How low can the lattice energy of rigid-ion MgGeN₂ be, over all crystal structures?

Ions are modelled as classical hard spheres with central point charges: Mg²⁺ of radius 0.7 Å, Ge⁴⁺ of radius 0.5 Å and N³⁻ of radius 1.45 Å. Two ions that don't overlap have the energy Z_i Z_j/r, with r in Å, so the unit is e²/(4πε₀ Å), about 14.4 eV. The radii only define a model, which needn't reproduce a real compound. Bound E₀, the infimum of the Ewald energy per formula unit over all periodic arrangements with the composition MgGeN₂, at any density and with any cell.

Bounds are rounded outwards (lower ones down, upper ones up). Gaps come from the printed bounds.

Onsager spreads each charge over its ion's surface. By Newton's theorem no pair energy changes, and the total with the self-energies Z²/(2R) is a nonnegative field energy. So E₀ ≥ −(4/0.7 + 16/0.5 + 18/1.45)/2 ≈ −(5.7143 + 32 + 12.4138)/2 ≥ −25.07. Shells of like sign may overlap, since that only lowers their repulsion. So the cations' shells can grow by δ if the anions' shrink by δ. The best δ solves 4/(0.7 + δ)² + 16/(0.5 + δ)² = 18/(1.45 − δ)², and δ = 0.49 gives E₀ ≥ −(4/1.19 + 16/0.99 + 18/0.96)/2 ≈ −(3.3613 + 16.1616 + 18.75)/2 ≥ −19.14.

The contact distances are Mg–Mg 1.4, Mg–Ge 1.2, Mg–N 2.15, Ge–Ge 1, Ge–N 1.95, N–N 2.9, and the radius ratios are 0.48 and 0.34. Each structure type (or its antitype) below has its free parameters tuned within a range and is shrunk until ions touch. Only the nearest shells are listed.
type | N around Mg | N around Ge | touching, to 0.5% | volume (Å³) | E, at most
α-NaFeO₂ (c/a = 5.24) | 6 at 2.17, 6 at 3.63 | 6 at 2.06, 6 at 3.57 | N–N | 37.4 | −15.586
γ-LiFeO₂ (c/a = 1.94) | 6 at 2.15, 8 at 3.65 | 2 at 2.02, 4 at 2.15 | Mg–N, N–N | 38.5 | −15.450
chalcopyrite (c/a = 2.07) | 4 at 2.15, 4 at 3.73 | 4 at 1.95, 4 at 3.84 | Mg–N, Ge–N | 52.7 | −15.290
The first is R-3m (hexagonal axes) with a = 2.914 and c/a = 5.241, Mg at (0, 0, 0), Ge at (0, 0, 1/2), N at (0, 0, 0.244).
The α-NaFeO₂ type lies 3.554 above the better smearing bound. No shells overlap in it, so all of that is field energy.

More generally, replace each pair energy by a smooth h_ij(r) that is no larger beyond contact. If the matrix of Fourier transforms ĥ_ij(k) is positive semidefinite, the sum of h over all pairs and self-pairs is a sum of squares over k, so E₀ ≥ −[h_MgMg(0) + h_GeGe(0) + 2h_NN(0)]/2. A semidefinite program takes h_ij as a Gaussian-smoothed pair energy plus a polynomial in r² times a Gaussian, and interval arithmetic verifies it. Its dual is the relaxed optimum, a set of neighbour shells (uncertified, and counted only above 0.02 neighbours) that no crystal need have. Gaps are relative to the best lattice energy found.
method | N touching Mg | N touching Ge | h_MgMg(0), h_GeGe(0), h_NN(0) | lower bound | gap | seconds (per Gaussian width)
ionic radii | – | – | 5.714, 32.000, 6.207 | −25.07 | 61% | –
shifted radii | – | – | 3.361, 16.162, 9.375 | −19.14 | 23% | –
degree 3 | 4.05 | 7.77 | 2.731, 12.491, 9.477 | −17.09 | 9.6% | 0.7
degree 7 | 3.2 | 6.85 | 2.607, 12.036, 9.168 | −16.490 | 5.8% | 0.9
degree 15 | 3.17 | 6.74 | 2.616, 12.069, 9.092 | −16.435 | 5.4% | 2.4
degree 23 | 3.16 | 6.74 | 2.615, 12.065, 9.093 | −16.433 | 5.4% | 4.3
So −16.433 ≤ E₀ ≤ −15.586.

nearest shells | relaxed optimum | α-NaFeO₂ type
Mg around Mg | 9.21 at 3.32, 1.39 at 4.15 | 6 at 2.91, 6 at 5.05
Ge around Mg | 1.49 at 3.12, 7.54 at 5.23 | 6 at 3.05, 6 at 4.22
N around Mg | 3.16 at 2.15, 4.69 at 3.70 | 6 at 2.17, 6 at 3.63
Ge around Ge | 11.1 at 2.92, 3.3 at 3.66 | 6 at 2.91, 6 at 5.05
N around Ge | 6.74 at 1.95, 12.8 at 3.49 | 6 at 2.06, 6 at 3.57
N around N | 12.7 at 2.90, 8.77 at 4.35 | 9 at 2.90–2.91, 3 at 3.21
Without the hard cores between like charges, the bound falls to −17.08, and the optimum has N–N pairs at 2.52.